Classical Heisenberg spins on the rock-salt lattice, with J₁, J₂, J₂′, J₃ and J₄

The infinite rock-salt lattice consists of the integer points (x, y, z), of type A where x + y + z is even and B where it is odd, with metric R² = x² + y² + z². Each site has a classical unit vector S in three dimensions, and H = Σ J Sᵢ·Sⱼ, counting each pair once, with couplings labelled by symmetry class.

class | R² | example | pairs per site
1 | 1 | (0,0,0) to (1,0,0), A–B | 3
2 | 2 | (0,0,0) to (1,1,0), A–A | 3
2′ | 2 | (1,0,0) to (0,1,0), B–B | 3
3 | 3 | (0,0,0) to (1,1,1), A–B | 4
4 | 4 | (0,0,0) to (2,0,0), A–A | 3/2

Bound the ground-state energy per site, E₀, for (J₁, J₂, J₂′, J₃, J₄) = (−20, 7, 2, −4, −3), (5, −1, 2, −1, −1), (3, 2, 1, −1, 1) and (−5, −1, 3, 4, −4).

Upper bounds given as decimals are rounded up. Gaps come from the printed bounds.

The Luttinger–Tisza method relaxes |S| = 1 on every site to ⟨|S|²⟩ = 1 on average. The energy is then a quadratic form in Fourier modes, so E₀ ≥ min λ(k), where λ is the lowest eigenvalue of Λ = ½ Σ J e^(ik·r), summed over the separations r from one sublattice to another. Here k·r = ux + vy + wz, and the sublattices are those of (0,0,0) and (1,0,0). The nonzero upper entries are
Λ₁₁ = 2J₂(cos u cos v + cos u cos w + cos v cos w) + J₄(cos 2u + cos 2v + cos 2w)
Λ₁₂ = J₁(cos u + cos v + cos w) + 4J₃ cos u cos v cos w
Λ₂₂ = 2J₂′(cos u cos v + cos u cos w + cos v cos w)

Symmetric points of the zone, with some exact eigenvalues, are:
k₁ = (0°, 0°, 0°)
k₂ = (180°, 0°, 0°)
k₃ = (180°, 90°, 0°): −2J₂′, J₄ − 2J₂
k₄ = (90°, 90°, 90°): −3J₄, 0

For (−20, 7, 2, −4, −3), in terms of each class's mean C = ⟨Sᵢ·Sⱼ⟩, the energy per site is E = −60C₁ + 21C₂ + 6C₂′ − 16C₃ − (9/2)C₄ ≥ −215/2. A squared sum of the spins a, b, c, … of a cluster is never negative, and averaging it over the cluster's symmetry images constrains these means. Brackets give the classes of its pairs.
On the right triangle a (0,0,0), b (1,0,0), c (1,1,0) [ab, bc in class 1; ac in 2], ⟨|a − 2b + c|²⟩ = 6 − 8C₁ + 2C₂, so L₁ = 3 − 4C₁ + C₂ ≥ 0.
On the tetrahedron a (0,0,0), b (0,1,0), c (1,1,0), d (1,0,1) [ab, bc in 1; ac, ad, cd in 2; bd in 3], ⟨|a − 3b + c + d|²⟩ = 12 − 12C₁ + 6C₂ − 6C₃, so L₂ = 2 − 2C₁ + C₂ − C₃ ≥ 0.
On the tetrahedron a (0,0,0), b (1,0,0), c (1,1,0), d (0,0,1) [ab, ad, bc in 1; ac in 2; bd in 2′; cd in 3], ⟨|a − b + c − d|²⟩ = 4 − 6C₁ + 2C₂ + 2C₂′ − 2C₃, so L₃ = 2 − 3C₁ + C₂ + C₂′ − C₃ ≥ 0. So E + 107/2 = 5L₁ + 8L₂ + 8L₃ + 2(1 − C₂′) + (9/2)(1 − C₄) ≥ 0.
In floating point, λ = −54.2219, −23.8078, −17, 0 at the symmetric points. The least found is −54.2219, at k₁. That is weaker than the bound so far. The eigenvector at (0°, 0°, 0°) would need |S|² = (0.86, 1.14) on the sublattices.
Lyons and Kaplan fix ⟨|S|²⟩ on each type of site, so a shift of Λ’s diagonal that sums to zero costs unit spins nothing. Adding −21/2 on A and 21/2 on B lifts the least λ to −107/2, at k₁.
Collinear spins at azimuth k·r + φ on the site at r (one φ for each sublattice), with k = (0°, 0°, 0°), φ = (0°, 0°), all at polar angle 90° (as whenever none is given), have C = (1, 1, 1, 1, 1) and E = −107/2. So E₀ = −107/2. Relative to the size of the upper bound, the gaps were 101% (bonds) and 0 (squares).

For (5, −1, 2, −1, −1), E = 15C₁ − 3C₂ + 6C₂′ − 4C₃ − (3/2)C₄ ≥ −59/2.
On the tetrahedron a (0,0,0), b (1,0,0), c (0,1,0), d (0,0,1) [ab, ac, ad in 1; bc, bd, cd in 2′], ⟨|3a + 2b + 2c + 2d|²⟩ = 21 + 36C₁ + 24C₂′, so L₄ = 7 + 12C₁ + 8C₂′ ≥ 0.
On a (0,0,0), b (1,0,0), c (1,1,0), d (1,0,1), e (0,1,1) [ab, bc, bd in 1; ac, ad, ae, cd, ce, de in 2; be in 3], L₅ = ⟨|a + 2b + c + d − 2e|²⟩ = 11 + 12C₁ − 6C₂ − 8C₃ ≥ 0. So E + 49/4 = (3/4)L₄ + (1/2)L₅ + (3/2)(1 − C₄) ≥ 0.
Here λ = −13.7069, −11.6241, −4, 0 at the symmetric points. The least found is −13.7069, at k₁. That is weaker than the bound so far. The eigenvector at (0°, 0°, 0°) would need |S|² = (1.69, 0.31) on the sublattices.
Adding 9/4 on A and −9/4 on B lifts the least λ to −49/4, at k₁ and k₂.
Collinear spins with k = (180°, 0°, 0°), φ = (0°, 180°) have C = (−1/3, −1/3, −1/3, 1, 1) and E = −23/2. Coplanar spins with k = (180°, 0°, 0°), φ = (0°, 180°) and polar angles (142.2°, 66.7°) have C = (−0.50018, 0.49913, −0.12473, 0.25038, 1) and E ≤ −12.2499. So −49/4 ≤ E₀ ≤ −12.2499. The gaps were 141% (bonds) and 0.00082% (squares, at the level of rounding).

For (3, 2, 1, −1, 1), E = 9C₁ + 6C₂ + 3C₂′ − 4C₃ + (3/2)C₄ ≥ −47/2.
On (0,0,0), (2,0,0), (1,1,1) [ac, bc in 3; ab in 4], ⟨|a + b − 2c|²⟩ = 6 − 8C₃ + 2C₄, so L₆ = 3 − 4C₃ + C₄ ≥ 0.
On the sites of L₄, ⟨|a + b + c + d|²⟩ = 4 + 6C₁ + 6C₂′, so L₇ = 2 + 3C₁ + 3C₂′ ≥ 0.
On a (0,0,0), b (1,0,0), c (2,0,0), d (1,1,0), e (1,0,1) [ab, bc, bd, be in 1; ad, ae, cd, ce, de in 2; ac in 4], ⟨|a + 2b + c + 2d + 2e|²⟩ = 14 + 24C₁ + 24C₂ + 2C₄, so L₈ = 7 + 12C₁ + 12C₂ + C₄ ≥ 0. So E + 17/2 = L₆ + L₇ + (1/2)L₈ ≥ 0.
Here λ = 3.7732, −8.5178, −3, −3 at the symmetric points. The least found is −8.5178, at k₂. That is weaker than the bound so far. The eigenvector at (180°, 0°, 0°) would need |S|² = (0.93, 1.07) on the sublattices.
Adding −1/2 on A and 1/2 on B lifts the least λ to −17/2, at k₂.
Collinear spins with k = (180°, 0°, 0°), φ = (0°, 180°) have C = (−1/3, −1/3, −1/3, 1, 1) and E = −17/2. So E₀ = −17/2. The gaps were 176% (bonds) and 0 (squares).

For (−5, −1, 3, 4, −4), E = −15C₁ − 3C₂ + 9C₂′ + 16C₃ − 6C₄ ≥ −49.
On the regular tetrahedron a (0,0,0), b (1,1,0), c (1,0,1), d (0,1,1) [all pairs in class 2], ⟨|a + b + c + d|²⟩ = 4 + 12C₂, so L₉ = 1 + 3C₂ ≥ 0.
On the regular tetrahedron a (1,0,0), b (0,1,0), c (0,0,1), d (1,1,1) [all pairs in class 2′], ⟨|a + b + c + d|²⟩ = 4 + 12C₂′, so L₁₀ = 1 + 3C₂′ ≥ 0.
On the rectangle a (0,0,0), b (1,1,0), c (0,0,1), d (1,1,1) [ac, bd in 1; ab in 2; cd in 2′; ad, bc in 3], ⟨|b + c − a − d|²⟩ = 4 − 4C₁ − 2C₂ − 2C₂′ + 4C₃, so L₁₁ = 2 − 2C₁ − C₂ − C₂′ + 2C₃ ≥ 0. So E + 29 = (3/2)L₉ + (11/2)L₁₀ + (15/2)L₁₁ + (1 + C₃) + 6(1 − C₄) ≥ 0.
Here λ = −18.0278, −29.0950, −6, 0 at the symmetric points. The least found is −29.0950, at k₂. That is weaker than the bound so far. The eigenvector at (180°, 0°, 0°) would need |S|² = (1.09, 0.91) on the sublattices.
Adding 2 on A and −2 on B lifts the least λ to −29, at k₂.
Collinear spins with k = (180°, 0°, 0°), φ = (0°, 0°) have C = (1/3, −1/3, −1/3, −1, 1) and E = −29. So E₀ = −29. The gaps were 69% (bonds) and 0 (squares).